Quantum Max Cut on a graph with 7 vertices and 16 edges

On 7 qubits, hᵢⱼ = (1 − SWAPᵢⱼ)/2 projects on a singlet. Bound the top eigenvalue λ of Σ hᵢⱼ over the 16 edges 1–2, 1–7, 2–3, 2–4, 2–5, 2–6, 2–7, 3–4, 3–5, 3–7, 4–5, 4–6, 4–7, 5–6, 5–7, 6–7.

Bounds are rounded outwards (lower ones down, upper ones up). Percentages come from the printed bounds, and the share of λ that the matching achieves is rounded down.

Any state's score bounds λ from below. A maximum cut, {1,3,5,6} | {2,4,7}, misses 2–4, 2–7, 3–5, 4–7, 5–6, and scores 11/2 as a product state. Singlets on the matching 2–6, 3–5, 4–7 leave 1/4 on the other edges, and score 3 + 13/4 = 6.25.

From above, a star of d edges has Σh ≤ (d+1)/2, so the positive parts of 2⟨h⟩ − 1 form a fractional matching. Its dual, yᵢ + yⱼ ≥ 1 with y = 1/2 on every vertex, gives λ ≤ (16 + 3.5)/2 = 9.75.

Squares of Hermitian operators are nonnegative, and expand by h² = h and {hᵢⱼ, hᵢₖ} = (hᵢⱼ + hᵢₖ − hⱼₖ)/2. Images are under the 8 symmetries generated by (3 6), (4 5) and (2 7).
  (7 − 2h₁₂ − 3(h₂₃ + h₂₄ + h₂₅ + h₂₆ + h₂₇))² ≤ 49 − 9h₁₂ − 12(h₂₃ + h₂₄ + h₂₅ + h₂₆ + h₂₇) − 3h₁₇ − 4.5(h₃₄ + h₃₅ + h₃₇ + h₄₅ + h₄₆ + h₄₇ + h₅₆ + h₅₇ + h₆₇) (non-edges dropped), weight 1, 2 images
  (2 − (h₂₃ + h₃₄ + h₃₅ + h₃₇))² = 4 − 1.5(h₂₃ + h₃₄ + h₃₅ + h₃₇) − 0.5(h₂₄ + h₂₅ + h₂₇ + h₄₅ + h₄₇ + h₅₇), weight 15, 2 images
  (2 − (h₂₄ + h₃₄ + h₄₅ + h₄₆ + h₄₇))² = 4 − (h₂₄ + h₃₄ + h₄₅ + h₄₆ + h₄₇) − 0.5(h₂₃ + h₂₅ + h₂₆ + h₂₇ + h₃₅ + h₃₆ + h₃₇ + h₅₆ + h₅₇ + h₆₇), weight 15, 2 images
  (3 − 2(h₁₂ + h₁₇ + h₂₇))² = 9 − 6(h₁₂ + h₁₇ + h₂₇), weight 7
The weighted sum is ≥ 0, with constant 2×49 + 2×15×4 + 2×15×4 + 7×9 = 401. Dropping non-edges, each coefficient of −h should reach 54:
  1–2, 1–7: 9 + 3 + 7×6 = 54
  2–3, 2–6, 3–7, 6–7: 12 + 4.5 + 15×1.5 + 2×15×0.5 = 54
  2–4, 2–5, 4–7, 5–7: 12 + 4.5 + 3×15×0.5 + 15×1 = 54
  2–7: 2×12 + 4×15×0.5 + 7×6 = 96
  3–4, 3–5, 4–6, 5–6: 2×4.5 + 15×1.5 + 15×1 + 15×0.5 = 54
  4–5: 2×4.5 + 2×15×0.5 + 2×15×1 = 54
So λ ≤ 401/54 < 7.4260.

Diagonalization certifies 6.99999 ≤ λ ≤ 7.00001. Measured from the lower end, the stars are 39% off and these squares 6.1%. At level k of a hierarchy, a semidefinite program finds the best sum of squares of degree-k polynomials in Paulis or swaps:
  Pauli level 1 (9 moments): λ ≤ 8.5001, 21% off
  swap level 1 (36 moments): λ ≤ 7.1211, 1.7% off
  Pauli level 2 (36 moments): λ ≤ 7.1084, 1.5% off
  swap level 2 (59 moments, 0.3 s): λ ≤ 7.00001, <0.001% off

Uncertified ⟨h⟩ at swap level 1 (in brackets, one of several top eigenstates, symmetrized), for one edge of each symmetry class: 0.74 (0.67) on 1–2, 0.42 (0.62) on 2–3, 0.36 (0.30) on 2–4, 0.0002 (0.00) on 2–7, 0.60 (0.31) on 3–4, 0.13 (0.76) on 4–5. The relaxation puts 7.835 on the 21 pairs within {1…7}, where a total spin ≥ 1/2 allows (7 − 1)(7 + 3)/8 = 7.5. That constraint alone gives 7.00001, closing over 99% of the gap. Summed before rounding, the relaxation puts 4.099 on 2–3, 2–4, 2–5, 2–6, 3–4, 3–5, 4–5, 4–6, 5–6, whose top eigenvalue is ≈ 4.000. That constraint with its symmetry images gives 7.0917, closing 24% of the gap.

Total spin 7/2 scores 0. For each lower total spin S, the top eigenvalue, and its bound from swap level 1 with ⟨hS²⟩ = S(S+1)⟨h⟩ imposed:
  S = 5/2, irrep [6,1], dimension 7 − 1 = 6: 3.5; bound 3.501
  S = 3/2, irrep [5,2], dimension 21 − 7 = 14: 6; bound 6.001
  S = 1/2, irrep [4,3], dimension 35 − 21 = 14: 7; bound 7.001
Only S = 1/2 has a bound reaching λ.

By the printed squares alone, the matching achieves 6.25/7.4260 ≥ 84.1% of λ.